Two bosons and an impurity in a one-dimensional trap

Two identical bosons A of mass 1 and an atom B of mass 6 move on a continuous line, each in a harmonic trap with ħ = ω = 1. Pairs repel by gδ(x − x′), with g(AA) = 2 and g(AB) = 2. E is the second level of odd parity of the internal motion, without the centre of mass's ½.

Bounds are rounded outwards (lower ones down, upper ones up). Gaps come from the printed numbers.

In mass-scaled coordinates this is a plane oscillator, where a pair of reduced mass μ makes a δ line of strength γ = g√μ: 2√(1/2) = 1.4142 for AA and 2√(6/7) = 1.8516 for AB. Each ordering fills a wedge of angle φ, with cos²φ = (1/2) × (6/7)/1² = 3/7 (49.107°) for AAB and cos²φ = (6/7) × (6/7)/6² = 1/49 (81.787°) for ABA. Free levels are 2, 4, 4, 6, 6, 6, 8, 8, …, and hard cores on all three pairs give 1 + 360°/81.787° in ABA, so 4 ≤ E ≤ 5.402.

In the free states with (3, 0) and (1, 2) quanta along and across AA, √π V = 1.4142 × [[1, 0], [0, 1/2]] + 2 × 1.8516 × [[99/343, 0.0303], [0.0303, 0.5292]] ≈ [[2.483, 0.112], [0.112, 2.667]], with eigenvalues 2.430 and 2.720, so first order estimates 4 + 2.430/√π = 5.371.

Weinstein weakens each line by letting it act on only n Hermite modes. With G their free resolvent, each negative eigenvalue of 1/γ + G(ε) is a level lifted above ε. Take ε = 4.29 and the mode x exp(−x²/2), which leaves 2.79 for the motion across. On one line G = Γ(−1.145)/2Γ(−0.645) = −0.85767. Between lines whose directions differ by θ, √π G = Σⱼ C(2j, j) 4⁻ʲ cos²ʲ⁻¹θ (cos²θ − 2j sin²θ)/(2j + 2 − ε):
AA and AB, θ = 49.107°: √(3/7) × [−1/2.29 + (5/14)/0.29 − (117/392)/1.71 − (135/784)/3.71 − 0.0892/5.71 + …], so the whole series gives G = 0.20278
AB and the other AB, θ = 180° − 81.787°: −√(1/49) × [−1/2.29 + (95/98)/0.29 − (573/19208)/1.71 − 0.000762/3.71 − 1.82×10⁻⁵/5.71 + …], so G = −0.23280.
On AA and the normalized sum of the AB modes (whose coupling to AA gains √2), 1/γ + G = [[0.70711 − 0.85767, 0.28677], [0.28677, 0.54006 − 0.85767 − 0.23280]], with eigenvalues −0.700 and −0.00090. Of three free levels under 4.29, one can stay, so E ≥ 4.29. At 4.34, [[0.003, 0.194], [0.194, −0.358]] lifts one of three, too few.

Rayleigh–Ritz with polynomials in each wedge's polar coordinates gives upper bounds. Gaps are relative to the shift from 4, about 0.812.
n | trial functions | lower | upper | gap | time
1 | hard cores | 4.29 | 5.41 | 138% | 70 ms
2 | 12 | 4.81 | 5.13 | 39% | 70 ms
4 | 40 | 4.812430 | 4.812474 | 0.0054% | 90 ms
8 | 84 | 4.8124553 | 4.8124582 | 0.00036% | 0.12 s
16 | 180 | 4.81245773 | 4.81245813 | 4.9×10⁻⁵% | 0.24 s
So 4.81245773 ≤ E ≤ 4.81245813. Eight modes give 4.399 without AA (whose trial ⟨V⟩ is 0.108) and 4.338 without AB (whose trial ⟨V⟩ is 0.298).

The same methods enclose the other low levels of this symmetry.
level | free | bounds (lower at n = 8) | all cores hard
lowest | 2 | [3.140982, 3.141039] | 1 + 180°/49.107° ≈ 4.665 in AAB
third | 4 | [5.03349, 5.03371] | 3 + 180°/49.107° ≈ 6.665 in AAB
fourth | 6 | [6.579194, 6.579198] | 3 + 360°/81.787° ≈ 7.402 in ABA
fifth | 6 | [6.814715, 6.814728] | 1 + 360°/49.107° ≈ 8.331 in AAB
sixth | 6 | [6.95501, 6.95550] | 5 + 180°/49.107° ≈ 8.665 in AAB

Scaling all couplings:
g(AA), g(AB) | lower at n = 16 | upper
0.2, 0.2 | 4.1306835 | 4.1306836
1, 1 | 4.5291927 | 4.5291932
4, 4 | 5.0582501 | 5.0582504
20, 20 | 5.3210134 | 5.3210135